Ten spin-polarized electrons on Haldane's sphere at 2l = 32 with Coulomb repulsion

N = 10 spin-polarized electrons share the 33 orbitals of one Landau level on a sphere, a finite shell with l = 16. That is one flux quantum below the value 2l = (7/2) N − 2 of Jain's ν = 2/7 state. With n_m the number of pairs of angular momentum 2l − m (m odd), and Haldane's pseudopotentials V_m as coefficients,
H = 0.4595 n₁ + 0.2918 n₃ + 0.2336 n₅ + 0.2022 n₇ + 0.1822 n₉ + 0.1682 n₁₁ + 0.158 n₁₃ + 0.1501 n₁₅ + 0.1441 n₁₇ + 0.1393 n₁₉ + 0.1355 n₂₁ + 0.1326 n₂₃ + 0.1304 n₂₅ + 0.1287 n₂₇ + 0.1276 n₂₉ + 0.127 n₃₁.
These are the rounded values for 1/r (in units of e²/εℓ) in the n = 0 Landau level, with r the chord in magnetic lengths ℓ and radius √16. There is no neutralizing background. Bound the ground-state energy E.

Bounds are rounded outwards (lower ones down, upper ones up), and the certificate's constant down. Gaps come from the printed numbers, and the shares of the excess are rounded to sum to 100%.

The 16 numbers n_m ≥ 0 sum to 45. Spread evenly over the pair states they give 9.805, the mean energy of all 9.2×10⁷ states. The occupations 100000011110000000000011110000001 of the L_z orbitals give E ≤ 8.899. An unrestricted determinant (0.3 s) gives E ≤ 8.675. Gaps to the best upper bound are given as shares of the 1.130 gained below that mean.

Minimizing ⟨H⟩ over mean n_m, under conditions that every state obeys, bounds E from below. The rank-k density multipole has the square G_k = 10 + 2 Σ R_k(m) n_m ≥ 0, where the 6j symbol in R_k(m) = 33(−1)^m{16 16 32−m; 16 16 k} makes it a polynomial in x = (32 − m)(33 − m)/544 − 1: R₁ = x, R₂ = (1632 x² + 3 x − 544)/1085.
With G₁ alone, the minimum 7.719 has n₉ = 97/9 and n₁₁ = 308/9, where R₁ ≈ 0.015, −0.151 and G₁ = 0. Dually, with rounded multipliers, every V_m ≥ 0.1809 + 0.0846 R₁, and Σ R_k n_m ≥ −5, so E ≥ 45·0.1809 − 5·0.0846 ≥ 7.717.
With G₁ and G₂ alone, the minimum 8.179 has n₇ ≈ 28.51, n₉ ≈ 5.81 and n₃₁ ≈ 10.68, where R₂ ≈ −0.444, −0.501, 0.989 and G₁ = G₂ = 0. Dually, again with rounded multipliers, every V_m ≥ 0.1964 + 0.1010 R₁ + 0.0315 R₂, so E ≥ 45·0.1964 − 5·0.1325 ≥ 8.175.
With G₁, …, G₃ alone, the minimum 8.375 has n₅ ≈ 16.20, n₇ ≈ 9.33, n₁₉ ≈ 17.56 and n₂₁ ≈ 1.91, where R₃ ≈ −0.441, −0.280, 0.265, 0.054 and G₁ = G₂ = G₃ = 0.
With G₁, …, G₄ alone, the minimum 8.390 has n₅ ≈ 18.49, n₇ ≈ 5.23, n₁₇ ≈ 17.43, n₁₉ ≈ 1.07 and n₃₁ ≈ 2.78, where R₄ ≈ −0.109, 0.233, −0.369, −0.431, 0.963 and G₁ = G₂ = G₃ = G₄ = 0.
Each row gives the bound, and the multipole that its minimum violates most, both from unrounded n_m.
conditions | E ≥ | gap | worst multipole | time
G_k, k ≤ 1 | 7.719 | 85% | G₂ = −33 | <1 ms
G_k, k ≤ 2 | 8.179 | 44% | G₇ = −27 | <1 ms
G_k, k ≤ 3 | 8.375 | 27% | G₁₈ = −7.6 | 1 ms
G_k, k ≤ 4 | 8.390 | 25% | G₇ = −8.8 | 2 ms
G_k, k ≤ 5 | 8.390 | 25% | G₇ = −8.8 | 2 ms
G_k, k ≤ 6 | 8.390 | 25% | G₇ = −8.8 | 2 ms
G_k, k ≤ 8 | 8.390 | 25% | G₁₅ = −3.2 | 3 ms
G_k, k ≤ 10 | 8.390 | 25% | G₁₈ = −3.5 | 4 ms
G_k, k ≤ 12 | 8.390 | 25% | G₁₈ = −3.5 | 7 ms
G_k, k ≤ 16 | 8.390 | 25% | G₁₇ = −4.5 | 10 ms
G_k, k ≤ 20 | 8.390 | 25% | all ≥ 0 | 60 ms
Onsager's choice, subtracting the potential's own multipole expansion, gives 6.110 (gap 227%).

A rounded certificate for the full linear program subtracts
0.066 G₁ + 0.0334 G₂ + 0.0125 G₃ + 0.0026 G₄ + 0.0001 G₇ + 0.0001 G₁₇
from H, leaving the constant −1.14700 and pair energies ≥ 0.21189. So E ≥ 45·0.21189 − 1.14700 ≥ 8.388. The best trial state's excess of 0.287 over that sits, by unrounded values, in n₁ (30%), G₂ (20%), n₃ (16%), G₁ (14%), G₃ (14%) and G₄ (4%), with the other 2% in smaller terms. The unrounded certificate, which isn't printed, proves the stronger 8.390.

For cubic O, O†O + OO† has no three-body part, so it constrains the n_m too. Its positivity for O = a†a†a† (T1: 43 blocks up to 6×6, 0.1 s) leaves the bound as it is. Adding O = a†a†a (T2: 47 blocks up to 16×16, 0.3 s) gives 8.469 (gap 18%). In all, 8.469 ≤ E ≤ 8.675, with the lower bound from the run with T2, whose own certificate isn't printed.

The mean n_m for m ≤ 19 at each optimum, and the structure factor from all the unrounded n_m (uncertified):
m | x | spread evenly | linear program | + T1, T2 | best trial
1 | 0.82 | 5.37 | 0 | 0.00 | 0.86
3 | 0.60 | 5.03 | 0 | 4.21 | 4.97
5 | 0.39 | 4.69 | 18.80 | 10.03 | 7.72
7 | 0.19 | 4.35 | 4.51 | 5.69 | 5.96
9 | 0.01 | 4.01 | 0 | 3.21 | 3.44
11 | −0.15 | 3.66 | 0 | 2.53 | 2.38
13 | −0.30 | 3.32 | 0 | 2.38 | 2.64
15 | −0.44 | 2.98 | 6.64 | 3.04 | 3.28
17 | −0.56 | 2.64 | 6.57 | 3.33 | 3.53
19 | −0.67 | 2.30 | 4.12 | 3.36 | 3.22
G_k/10 for k = 1, …, 12, linear program: 0, 0, 0, 0, 2.15, 3.00, 0, 0.07, 0.63, 0.76, 1.83, 1.83.
+ T1, T2: 0.00, 0.03, 0.12, 0.47, 1.83, 1.49, 0.97, 0.81, 0.83, 0.98, 1.11, 1.05.
Best trial: 0.06, 0.17, 0.31, 0.48, 1.55, 1.36, 0.86, 0.92, 0.94, 0.96, 0.91, 0.87.

Adding ⟨H⟩ ≤ 8.675 and extremizing each quantity proves that every ground state has ⟨n₁⟩ ≤ 2.17, ⟨n₃⟩ ≤ 11.61, 0.95 ≤ ⟨G₅⟩ ≤ 26.58 and G₁ ≤ 2.92. As L(L + 1) = 272 G₁, its angular momentum is L ≤ 27, out of a possible 115.